Hydrogen in a slit ball with a harmonic potential and a Neumann wall: Temple and Lehmann bounds

In atomic units, H = −½∇² − 1/r + 0.005r² acts in the 3D continuum region r < 6, 0 < φ < 2π, with ∂ψ/∂r = 0 at r = 6 and ψ = 0 on the flat part of the boundary. The wave function is regular at r = 0. Enclose E, the lowest level with the angular factor (sin θ)^(1/2) sin(φ/2). Levels are counted within that sector.

Bounds, including intermediate ones, are rounded outwards (lower ones down, upper ones up). Gaps and percentages come from the printed numbers.

If E < ρ ≤ E₂, the second level, then (H − E)(H − ρ) ≥ 0. That gives Temple's E ≥ ⟨H⟩ − variance/(ρ − ⟨H⟩) whenever ⟨H⟩ < ρ. A polynomial with one node whose local energy Hψ/ψ is proved to exceed 0.044 shows that E₂ does too. Rounding down, take ρ = 0.04.

The angular factor is an eigenfunction of the angular Laplacian with eigenvalue −3/4. Put r = 6x and write the radial function as r^(1/2) f(x). On 0 < x < 1,
  Hf = [−25x f″ − 75f′ − (300 − 324x³)f]/(1800x).
The measure is x³ dx, and f needs f′(1) = −½f(1). The first three basis functions are
  f₁ = 3 − x,  Hf₁ = −(11/24)/x + 1/6 + (27/50)x² − (9/50)x³
  f₂ = 5x − 3x²,  Hf₂ = −(5/24)/x − 1/2 + ½x + (9/10)x³ − (27/50)x⁴
  f₃ = 7x² − 5x³,  Hf₃ = −7/9 − (1/8)x + (5/6)x² + (63/50)x⁴ − (9/10)x⁵
i, j | ⟨fᵢ, fⱼ⟩ | ⟨fᵢ, Hfⱼ⟩ | ⟨Hfᵢ, Hfⱼ⟩
1, 1 | 73/60 | −1913/16800 | 2197829/75600000
1, 2 | 23/21 | −1409/16800 | 20199719/831600000
2, 2 | 169/168 | −1639/28000 | 392459/18480000
1, 3 | 55/56 | −779/12600 | 9740639/453600000
2, 3 | 11/12 | −27229/693000 | ≈0.0201415408
3, 3 | 61/72 | −49843/2376000 | ≈0.0211094151

Alone, f₁ has ⟨H⟩ = −1913/20440 ≈ −0.094 and variance 0.01514. Subtracting 0.01514/0.134 ≈ 0.113 gives E ≥ −0.207.
The 2×2 secular equation 8595000ε² + 723995ε − 130046 = 0 has roots −0.17213 and 0.087900 (rounded up), so E ≤ −0.17213. Lehmann's vector, which maximizes the Temple bound, is near
  f = 2f₁ − f₂ = 6 − 7x + 3x²,
  Hf = −(17/24)/x + 5/6 − ½x + (27/25)x² − (63/50)x³ + (27/50)x⁴,
with ⟨H⟩ = −14997/125300 ≈ −0.11969 and variance 0.012734. Subtracting 0.012734/0.15969 ≈ 0.07974 gives E ≥ −0.1995.
The 3×3 secular equation ε³ − 0.476754ε² − 0.0968089ε + 0.00547062 ≈ 0 has roots −0.18892, 0.046788 and 0.61890 (rounded up), so E ≤ −0.18892. Lehmann's vector is near
  f = f₁ + 5f₂ − 3f₃ = 3 + 24x − 36x² + 15x³,
  Hf = −(3/2)/x + (23/8)x − (49/25)x² + (108/25)x³ − (162/25)x⁴ + (27/10)x⁵,
with ⟨H⟩ ≈ −0.0913 and variance 0.01415. Subtracting 0.01415/0.1313 ≈ 0.1078 gives E ≥ −0.200.

More polynomials close the gap, which is given relative to Δ = E₂ − E ≈ 0.237:
functions | Ritz upper | Temple with Ritz's vector | Lehmann lower | gap/Δ | seconds
1 | −0.09 | −0.21 | −0.21 | 0.51 | 0.001
2 | −0.172 | −0.239 | −0.200 | 0.12 | 0.002
3 | −0.1889 | −0.2120 | −0.1982 | 0.039 | 0.003
4 | −0.1914 | −0.1936 | −0.1934 | 0.0084 | 0.005
6 | −0.1915271 | −0.1915333 | −0.1915318 | 2.0e-5 | 0.007
8 | −0.1915272780 | −0.1915272880 | −0.1915272845 | 2.7e-8 | 0.01

At ρ = 0.04, raising the lower bound from −0.1982 to −0.1915272845 closes 72% of the 3-function gap.

Local-energy bounds on the same level with ∂ψ/∂r = −σψ at r = 6:
σ | lower | upper
0 | −0.19153 | −0.19152
0.2 | −0.18510 | −0.18509
2 | −0.17349 | −0.17348
∞ (ψ = 0) | −0.16920 | −0.16919